Stark shift of 4-fluoroisoxazole at 10 kV/cm

Treat 4-fluoroisoxazole (SMILES Fc1cnoc1) as a rigid rotor with principal axes a, b and c, ignoring nuclear spin. Its calculated dipole (B3LYP/def2-SVPD) is 1.52 D along the a axis and 0.59 D along the b axis. With no angular momentum about the field, a state is a function of the field's direction n = (x, y, z) in the frame (a, b, c). In GHz, with its rounded rotational constants, a coupling of 0.5034 per D·kV/cm and L = −i n×∇ on the unit sphere,

H = 9.56 L_x² + 3.51 L_y² + 2.57 L_z² − 7.65x − 2.97y.

Bound its lowest eigenvalue E, and how well 10 kV/cm orients the dipole. All claims are about this model, not about experiment.

Bounds, including derived ones and any figure marked "at least", are rounded outwards (lower ones down, upper ones up), and the field term's minimum is rounded down. Gaps and percentages come from the printed bounds.

The field term alone gives E ≥ −8.20631. To use the kinetic energy, take Barta's bound E ≥ min Hψ/ψ with ψ = exp(k·n). The linear part of this local energy is (6.08k_x − 7.65)x + (12.13k_y − 2.97)y, when k_z = 0, and the rest is −9.56(n×k)_x² − 3.51(n×k)_y² − 2.57(n×k)_z². Cancelling the linear part, with k ≈ (1.26, 0.245, 0), proves E ≥ −6.13. The better choice k = (0.8, 0.18, 0) has

Hψ/ψ ≈ −2.786x − 0.7866y − 0.0833x² + 0.7402xy − 1.6448y² − 2.5561z².

Add 2.557(x² + y² + z² − 1), which is zero, and complete the squares:

2.474(x + 0.1496y − 0.5631)² + 0.8568(y − 0.2158)² + 0.000856z² − 3.3813.

Done in exact fractions, this gives E ≥ −3.382.

From above, k = (0.98, 0.21, 0) has |⟨n⟩| = coth 2|k| − 1/(2|k|) = 0.538096, with |k| = 1.00225, and energy (0.538096/1.00225)(3.04·0.98² + 6.065·0.21² − 7.65·0.98 − 2.97·0.21). Hence E ≤ −2.648.

For a convergent ladder, keep the spherical harmonics up to J, and within the rest replace the field term by its minimum, about −8.20631. That lowers H and leaves only shell J + 1 coupled; higher shells lie above 2.57(J + 2)(J + 3) − 8.20631. At J = 0 the coupled levels solve E = −7.65²/[3(−2.126 − E)] − 2.97²/[3(3.924 − E)], the rest of shell 1 lies at 4.864, and the bound is the least of all these.

J | lower | Ritz (upper) | gap/|E| | time
0 | −5.8 | 0 | 217% | 4 ms
1 | −2.80 | −2.48 | 12% | 5 ms
2 | −2.6730 | −2.6680 | 0.19% | 6 ms
3 | −2.671998 | −2.671968 | 0.0011% | 5 ms
4 | −2.6719941 | −2.6719940 | 3.7×10⁻⁶% | 8 ms

So the exponentials miss E by 27% from below and 0.90% from above, and the ladder passes them at J = 1 and J = 2. Second-order perturbation theory, −(7.65²/6.08 + 2.97²/12.13)/3 = −3.451, is too low by at least 0.77. Harmonic libration about the field, with quanta 6.495 and 8.403, gives half their sum less 8.20631, or −0.757, too high by at least 1.9. Taken alone, the dipole along a gives [−2.4981, −2.4980] and the dipole along b gives [−0.23918, −0.23917]; their sum is too low by at least 0.065.

E is concave in the field, and its slope against the relative field is −√(7.65² + 2.97²)⟨cos⟩, for the angle between dipole and field. At 9.9 and 10.1 kV/cm it is at least −2.62807 and −2.71612, against at most −2.67199 midway. So (−2.62807 + 2.67199)/0.01 ≤ √(7.65² + 2.97²)⟨cos⟩ ≤ (−2.67199 + 2.71612)/0.01, and for 4-fluoroisoxazole ⟨cos⟩ lies in [0.5351, 0.5378]. The last Ritz state has ⟨n⟩ = (0.53, 0.117, 0), uncertified, for a dipole along (0.932, 0.362, 0). The next eigenvalue of this H, 6.08 above E without a field, lies in [7.015479, 7.015482] by the last row's matrices, which is 9.68747 to 9.68748 above it.

Gaps and ratios use the printed bounds unless stated. Intermediate decimals and uncertified values are each rounded from full precision. The comparisons with E use the table's best bounds, which are tighter than the worked exponentials'.